Two-electron density-matrix bounds for doublet MgGa, (5e, 8o)

The bond length is set to 2.86 Å. H is the Coulomb Hamiltonian of 5 electrons in the 8 natural orbitals of a ²B₂ CASSCF/cc-pVTZ solution, with 19 inner orbitals (10 a₁, 1 a₂, 4 b₁, 4 b₂) kept full. This finite model is defined by its integrals in double precision, and its lower bounds say nothing about the continuum.

Orbitals (C2v labels; main atomic weights):
1 (a₁): σ; Ga 4s 82%, Mg 3s 14%
2 (a₁): mixed σ; Mg 3s 66%, Ga 4p 19%
3 (b₂): Ga 4pπ
4 (a₁): σ; Ga 4p 57%, Mg 3p 28%
5 (b₁): π; Ga 4p 53%, Mg 3p 39%
6 (b₂): Mg 3pπ
7 (b₁): π*; Mg 3p 53%, Ga 4p 41%
8 (a₁): σ*; Mg 3p 46%, Ga 4p 18%, non-valence 30%

The determinant Φ with occupations |22100000⟩ and unpaired spins up lies at −2122.8670 hartree. E is H's lowest doublet eigenvalue, in millihartree (mEh) from there, and −E will be called the correlation energy. How closely does each positivity condition bound E, and what does it forbid?

Energy bounds are rounded outwards (lower ones down, upper ones up). The gaps and percentages that follow come from the printed numbers, and are rounded down where marked ≥.

⟨H⟩ is linear in the one- and two-electron density matrices (the moments), so its minimum under conditions that every state obeys is a lower bound, here certified in interval arithmetic. The minimizing moments are called the optimum. With annihilators a, occupations n = a†a and their total N, ⟨B†B⟩ ≥ 0 for any linear combination B of monomials aa (D), a†a† (Q) or a†a (G). For aaa (T1) or a†aa (T2), the three-electron terms cancel in ⟨B†B + BB†⟩ ≥ 0. With S_z = S = 1/2, the sum rules are ⟨X(N↑ − 3)⟩ = ⟨X(N↓ − 2)⟩ = ⟨XS₊⟩ = 0 for X = 1 or a†a. They fix 3 ↑↑, 6 ↑↓ and 1 ↓↓ electron pairs, and 10, 30 and 15 hole pairs. The 876 distinct moments fill blocks of these sizes.
operators | A₁ | A₂ | B₁ | B₂
D, Q, ΔS_z = 0 | 24 | 8 | 16 | 16
D, Q, ΔS_z = ±1 | 8 | 4 | 8 | 8
G, ΔS_z = 0 | 48 | 16 | 32 | 32
G, ΔS_z = ±1 | 24 | 8 | 16 | 16
T1, ΔS_z = ±1/2 | 64 | 48 | 56 | 56
T1, ΔS_z = ±3/2 | 12 | 16 | 14 | 14
T2, ΔS_z = ±1/2 | 224 | 144 | 184 | 184
T2, ΔS_z = ±3/2 | 64 | 48 | 56 | 56

H couples Φ by V = 64 mEh to a function with occupations |20120000⟩ that lies Δ = 252 above it, so those two alone reach about Δ/2 − √(V² + Δ²/4) = −15. Full CI (252 ²B₂ functions) gives a state Ψ with the leading weights |22100000⟩ 0.875, |20120000⟩ 0.039, |11101010⟩ 0.0095, |21010100⟩ 0.0091, |20102000⟩ 0.0082, |11110001⟩ 0.0077 and occupations 1.936, 1.828, 0.991, 0.112, 0.047, 0.034, 0.033, 0.019. Ψ proves E ≤ −60.605 and is numerically exact, so a lower bound's gap to that is its own slack. Among cheaper upper bounds, CISD (60 functions) gives −57.2, CISDT (154 functions) gives −58.4 and CISDTQ (233 functions) gives −60.583, with excitations counted by orbital occupations.

In the ladder, Pauli caps each spin orbital at one electron. An eigenvalue is the least value of a condition's mean square over B with coefficients of norm 1, and the last column has those below −10⁻⁵ of the next two conditions, at each optimum.
conditions | E ≥ | gap | gap over −E | seconds | eigenvalues
D | −708 | 647.395 | 1068% | 0.6 | Q −1.4, G −3.7
D+Pauli | −537 | 476.395 | 786% | 0.6 | Q −0.92, G −2.4
DQ | −262 | 201.395 | 332% | 0.7 | G −0.72, T1 −0.30
DG | −74.58 | 13.975 | 23% | 0.9 | Q −0.033, T1 −0.038
DQG | −71.95 | 11.345 | 19% | 0.7 | T1 −0.018, T2 −0.032
DQG+T1 | −69.42 | 8.815 | 15% | 1.7 | T2 −0.016
DQG+T2 | −61.030 | 0.425 | 0.70% | 9.8 | –
DQG+T1+T2 | −61.030 | 0.425 | 0.70% | 11 | –

D alone lets orbital 2 [mixed σ] hold 2.40 electrons, and Pauli closes 26% of the D gap.

The D+Pauli optimum violates Q, for example on orbitals 1 [σ] and 2 [mixed σ]. Take B₁ = a†₂↑a†₂↓ and B₂ = a†₁↑a†₁↓.
rounded mean of | Ψ | D+Pauli
B₁†B₁ = (1−n₂↑)(1−n₂↓) = 1 − n₂↑ − n₂↓ + n₂↑n₂↓ | 0.066 | −0.015
B₂†B₂ = (1−n₁↑)(1−n₁↓) = 1 − n₁↑ − n₁↓ + n₁↑n₁↓ | 0.018 | −0.045
B₁†B₂ = a₂↓a₂↑a†₁↑a†₁↓ = a†₁↑a†₁↓a₂↓a₂↑ | 0.017 | −0.841
The last column's −0.045 for B₂ is already impossible, and the cross term makes it worse. For B = B₁ + B₂, ⟨B†B⟩ = −0.015 − 0.045 − 2×0.841 = −1.742, against 0.118 in Ψ. In all, Q closes 58% of the D+Pauli gap. Imposing this 2×2 block alone gives E ≥ −482, or 20% of the gain from Q. All of Q on these 2 orbitals gives E ≥ −438, or 36% of that gain.

The DQ optimum violates G, for example on orbitals 1 [σ] and 2 [mixed σ]. For B = a†₁↑a₂↑, B†B = (1−n₁↑)n₂↑ = n₂↑ − n₁↑n₂↑ has the mean 0.025 in Ψ, but −0.372 in that optimum. In all, G closes 94% of the DQ gap. Imposing this inequality alone gives E ≥ −257.3, or 2.5% of the gain from G. All of G on these 2 orbitals gives E ≥ −252.9, or 4.8% of that gain.

The DG optimum violates Q, for example on orbitals 1 [σ], 2 [mixed σ], 4 [σ] and 5 [π]. Take B₁ = a†₅↑a†₅↓, B₂ = a†₄↑a†₄↓, B₃ = a†₂↑a†₂↓ and B₄ = a†₁↑a†₁↓.
rounded mean of | Ψ | DG
B₁†B₁ = (1−n₅↑)(1−n₅↓) = 1 − n₅↑ − n₅↓ + n₅↑n₅↓ | 0.968 | 0.944
B₂†B₂ = (1−n₄↑)(1−n₄↓) = 1 − n₄↑ − n₄↓ + n₄↑n₄↓ | 0.932 | 0.894
B₃†B₃ = (1−n₂↑)(1−n₂↓) = 1 − n₂↑ − n₂↓ + n₂↑n₂↓ | 0.066 | 0.069
B₄†B₄ = (1−n₁↑)(1−n₁↓) = 1 − n₁↑ − n₁↓ + n₁↑n₁↓ | 0.018 | 0.030
B₁†B₂ = a₅↓a₅↑a†₄↑a†₄↓ = a†₄↑a†₄↓a₅↓a₅↑ | 0.022 | 0.029
B₁†B₃ = a₅↓a₅↑a†₂↑a†₂↓ = a†₂↑a†₂↓a₅↓a₅↑ | −0.087 | −0.083
B₁†B₄ = a₅↓a₅↑a†₁↑a†₁↓ = a†₁↑a†₁↓a₅↓a₅↑ | −0.073 | −0.104
B₂†B₃ = a₄↓a₄↑a†₂↑a†₂↓ = a†₂↑a†₂↓a₄↓a₄↑ | −0.190 | −0.204
B₂†B₄ = a₄↓a₄↑a†₁↑a†₁↓ = a†₁↑a†₁↓a₄↓a₄↑ | −0.052 | −0.104
B₃†B₄ = a₂↓a₂↑a†₁↑a†₁↓ = a†₁↑a†₁↓a₂↓a₂↑ | 0.017 | 0.005
For B = B₁ + B₂ + 3B₃ + 4B₄, the last column gives ⟨B†B⟩ = 0.944 + 0.894 + 9×0.069 + 16×0.030 + 2×0.029 − 6×0.083 − 8×0.104 − 6×0.204 − 8×0.104 + 24×0.005 = −0.269, against 0.572 in Ψ. In all, Q closes 19% of the DG gap. Imposing this 4×4 block alone gives E ≥ −74.42, or 6.1% of the gain from Q. All of Q on these 4 orbitals gives E ≥ −74.28, or 11% of that gain.

The DQG optimum violates T1, for example on orbitals 1 [σ], 3 [Ga 4pπ], 5 [π] and 7 [π*]. Take B₁ = a₇↑a₃↑a₁↑ and B₂ = a₅↑a₃↑a₁↑ (braces are anticommutators).
rounded mean of | Ψ | DQG
{B₁†, B₁} = n₁↑n₃↑n₇↑ + (1−n₁↑)(1−n₃↑)(1−n₇↑) = 1 − n₁↑ − n₃↑ − n₇↑ + n₁↑n₃↑ + n₁↑n₇↑ + n₃↑n₇↑ | 0.0095 | 0.0187
{B₂†, B₂} = n₁↑n₃↑n₅↑ + (1−n₁↑)(1−n₃↑)(1−n₅↑) | 0.0125 | 0.0074
{B₁†, B₂} = [n₁↑n₃↑ − (1−n₁↑)(1−n₃↑)]a†₇↑a₅↑ = −(1 − n₁↑ − n₃↑)a†₇↑a₅↑ | 0.0062 | 0.0124
In the last column the cross term's size exceeds the Cauchy–Schwarz limit √(0.0187×0.0074) = 0.0118. For B = 2B₁ − 3B₂, ⟨B†B + BB†⟩ = 4×0.0187 + 9×0.0074 − 12×0.0124 = −0.0074, against 0.0761 in Ψ. In all, T1 closes 22% of the DQG gap. Imposing this 2×2 block alone gains next to nothing. All of T1 on these 4 orbitals gains next to nothing.

The DQG optimum violates T2, for example on orbitals 1 [σ] and 2 [mixed σ]. For B = a†₁↓a₂↑a₁↑, {B†, B} = n₁↑(1−n₁↓)n₂↑ + (1−n₁↑)n₁↓(1−n₂↑) = n₁↓ − n₁↑n₁↓ + n₁↑n₂↑ − n₁↓n₂↑ has the mean 0.006 in Ψ, but −0.006 in that optimum. In all, T2 closes 96% of the DQG gap. Imposing this inequality alone gives E ≥ −71.89, or 0.5% of the gain from T2. All of T2 on these 2 orbitals gives E ≥ −71.89, or 0.5% of that gain.

T2 closes 95% of the DQG+T1 gap. Its eigenvalue −0.016 at that optimum belongs to B = 0.57 a†₁↓a₂↓a₂↑ − 0.28 n₁↓a₂↑ − 0.25 a†₁↓a₂↓a₁↑ − 0.21 n₃↑a₁↑ + 0.18 n₂↓a₂↑ + …

The optima's moments, here and above, are uncertified. In this selection, n with no arrow counts both spins, and S is an orbital's spin.
rounded mean of | Ψ | DQG+T1+T2 | DQG+T1 | DQG | DQ
n₁ | 1.936 | 1.934 | 1.919 | 1.914 | 1.554
n₂ | 1.828 | 1.825 | 1.796 | 1.797 | 1.353
n₃ | 0.991 | 0.989 | 0.952 | 0.941 | 0.512
n₄ | 0.112 | 0.115 | 0.152 | 0.161 | 0.369
n₅ | 0.047 | 0.048 | 0.072 | 0.071 | 0.453
n₆ | 0.034 | 0.036 | 0.044 | 0.050 | 0.281
n₇ | 0.033 | 0.033 | 0.038 | 0.041 | 0.339
n₈ | 0.019 | 0.019 | 0.026 | 0.026 | 0.139
a†₄↑a†₄↓a₂↓a₂↑ | −0.190 | −0.189 | −0.197 | −0.203 | −0.092
a†₅↑a†₅↓a₂↓a₂↑ | −0.087 | −0.088 | −0.075 | −0.074 | 0.163
a†₆↑a†₆↓a₂↓a₂↑ | −0.079 | −0.079 | −0.087 | −0.091 | −0.165
S₁·S₂ | −0.013 | −0.014 | −0.012 | −0.009 | 0.068
S₅·S₇ | −0.013 | −0.013 | −0.013 | −0.016 | 0.117

So −61.030 ≤ E ≤ −60.605. CISD provably holds at least 57.2/71.95 ≥ 79.4% of the correlation energy by DQG, and 57.2/61.030 ≥ 93.7% by DQG+T1+T2.